Casimir bounds for a Heisenberg magnet on a graph of five sites and seven bonds

Site i has spin sᵢ and spin vector Sᵢ (ħ = 1). Enclose the lowest eigenvalue E₀ of
  (a) H = S₁·S₂ + S₁·S₃ + S₂·S₃ + S₂·S₄ + S₂·S₅ + S₃·S₄ + S₃·S₅, with spin 5/2 on sites 1, 4 and 5; 1/2 on sites 2 and 3
  (b) H = S₁·S₂ + S₁·S₃ + S₂·S₃ + S₂·S₄ + S₂·S₅ + S₃·S₄ + S₃·S₅, with all spins 1
  (c) H = 3S₁·S₂ + 3S₁·S₃ + 2S₂·S₃ + 3S₂·S₄ + 3S₂·S₅ + 3S₃·S₄ + 3S₃·S₅, with all spins 1/2

Bounds are rounded outwards (lower ones down, upper ones up). Percentages come from the rounded numbers as printed.

(a) Giving each term its own lowest eigenvalue, E₀ ≥ −45/4. Larger blocks can do better, and the addition of angular momenta solves some of them.

If the spins of two groups of sites add up to p ≥ q, the scalar product of their spin vectors is at least −q(p + 1). Allowing stars (a site with some of its neighbours), write H as the sum of the left sides in
  S₂·(S₁ + S₄ + S₅) ≥ −(1/2)·(17/2) = −17/4
  S₃·(S₁ + S₂ + S₄ + S₅) ≥ −(1/2)·9 = −9/2
So E₀ ≥ −35/4 = −8.75. Allowing fully connected groups gains nothing. Allowing bipartite blocks (two groups with every bond between them) gains nothing.

For an upper bound, take the state with
  S₁ + S₄ + S₅ (spin 15/2) and S₂ + S₃ (spin 1) coupled to spin 13/2 up, with scalar product −17/2 and ⟨S₁ᶻ⟩ = ⟨S₄ᶻ⟩ = ⟨S₅ᶻ⟩ = 221/90, ⟨S₂ᶻ⟩ = ⟨S₃ᶻ⟩ = −13/30
In a group of sites at its largest spin p, Sᵢ acts as sᵢ/p times the group's spin, and an inner bond gives sᵢsⱼ. The moments follow from a rule: if spins p and q are coupled to total spin S with Sᶻ = S, the first has the mean z component [S(S+1) + p(p+1) − q(q+1)]/(2S + 2). This gives ⟨H⟩ = −17/12 − 17/12 + 1/4 − 17/12 − 17/12 − 17/12 − 17/12 = −33/4 = −8.25.

Hence −8.75 ≤ E₀ ≤ −8.25, a gap of 6.1% of the trial energy's depth below the spectrum's mean (at 0). Numerically (uncertified) E₀ ≈ −8.2500, so the lower bound has all of the slack.

(b) Term by term, E₀ ≥ −14.

Allowing stars, write H as the sum of the left sides in
  S₂·(S₁ + S₄ + S₅) ≥ −1·4 = −4
  S₃·(S₁ + S₂ + S₄ + S₅) ≥ −1·5 = −5
So E₀ ≥ −9.

Over all pairs of a group with total spin S, Σ Sᵢ·Sⱼ = [S(S+1) − Σ sᵢ(sᵢ+1)]/2. Allowing fully connected groups, write H as the sum of the left sides in
  (2/3)S₂·(S₁ + S₄ + S₅) ≥ −(2/3)·1·4 = −8/3
  (2/3)S₃·(S₁ + S₄ + S₅) ≥ −8/3
  (1/3)[S₁·S₂ + S₁·S₃ + S₂·S₃] ≥ (1/3)(0 − 3·2)/2 = −1
  (1/3)[S₂·S₃ + S₂·S₄ + S₃·S₄] ≥ −1
  (1/3)[S₂·S₃ + S₂·S₅ + S₃·S₅] ≥ −1
The shared terms add up: 2/3 + 1/3 = 1 for S₁·S₂, S₂·S₄, S₂·S₅, S₁·S₃, S₃·S₄, S₃·S₅; 1/3 + 1/3 + 1/3 = 1 for S₂·S₃. So E₀ ≥ −25/3 ≥ −8.3334. Allowing bipartite blocks gains nothing.

For an upper bound, take the state with
  S₁ + S₄ + S₅ (spin 3) and S₂ + S₃ (spin 2) coupled to spin 1 up, with scalar product −8 and ⟨S₁ᶻ⟩ = ⟨S₄ᶻ⟩ = ⟨S₅ᶻ⟩ = 2/3, ⟨S₂ᶻ⟩ = ⟨S₃ᶻ⟩ = −1/2
This gives ⟨H⟩ = −4/3 − 4/3 + 1 − 4/3 − 4/3 − 4/3 − 4/3 = −7.

Hence −8.3334 ≤ E₀ ≤ −7, a gap of 19% of the trial energy's depth below the spectrum's mean (at 0). Numerically E₀ ≈ −7.0000, so the lower bound has all of the slack.

(c) Term by term, E₀ ≥ −15.

Allowing stars, write H as the sum of the left sides in
  3S₂·(S₁ + S₄ + S₅) ≥ −3·(1/2)·(5/2) = −15/4
  S₃·(S₁ + S₄ + S₅) ≥ −(1/2)·(5/2) = −5/4
  2S₃·(S₁ + S₂ + S₄ + S₅) ≥ −2·(1/2)·3 = −3
Here 1 + 2 = 3 for S₁·S₃, S₃·S₄, S₃·S₅. So E₀ ≥ −8.

Allowing fully connected groups, write H as the sum of the left sides in
  (7/3)S₂·(S₁ + S₄ + S₅) ≥ −(7/3)·(1/2)·(5/2) = −35/12
  (7/3)S₃·(S₁ + S₄ + S₅) ≥ −35/12
  (2/3)[S₁·S₂ + S₁·S₃ + S₂·S₃] ≥ (2/3)(3/4 − 3·(3/4))/2 = −1/2
  (2/3)[S₂·S₃ + S₂·S₄ + S₃·S₄] ≥ −1/2
  (2/3)[S₂·S₃ + S₂·S₅ + S₃·S₅] ≥ −1/2
Here 7/3 + 2/3 = 3 for S₁·S₂, S₂·S₄, S₂·S₅, S₁·S₃, S₃·S₄, S₃·S₅; 2/3 + 2/3 + 2/3 = 2 for S₂·S₃. So E₀ ≥ −22/3 ≥ −7.3334. Allowing bipartite blocks gains nothing.

For an upper bound, take the state with
  S₁ + S₄ + S₅ (spin 3/2) and S₂ + S₃ (spin 1) coupled to spin 1/2 up, with scalar product −5/2 and ⟨S₁ᶻ⟩ = ⟨S₄ᶻ⟩ = ⟨S₅ᶻ⟩ = 5/18, ⟨S₂ᶻ⟩ = ⟨S₃ᶻ⟩ = −1/6
This gives ⟨H⟩ = 3·(−5/12) + 3·(−5/12) + 2·(1/4) + 3·(−5/12) + 3·(−5/12) + 3·(−5/12) + 3·(−5/12) = −7.

Hence −7.3334 ≤ E₀ ≤ −7, a gap of 4.8% of the trial energy's depth below the spectrum's mean (at 0). Numerically E₀ ≈ −7.0000, so the lower bound has all of the slack.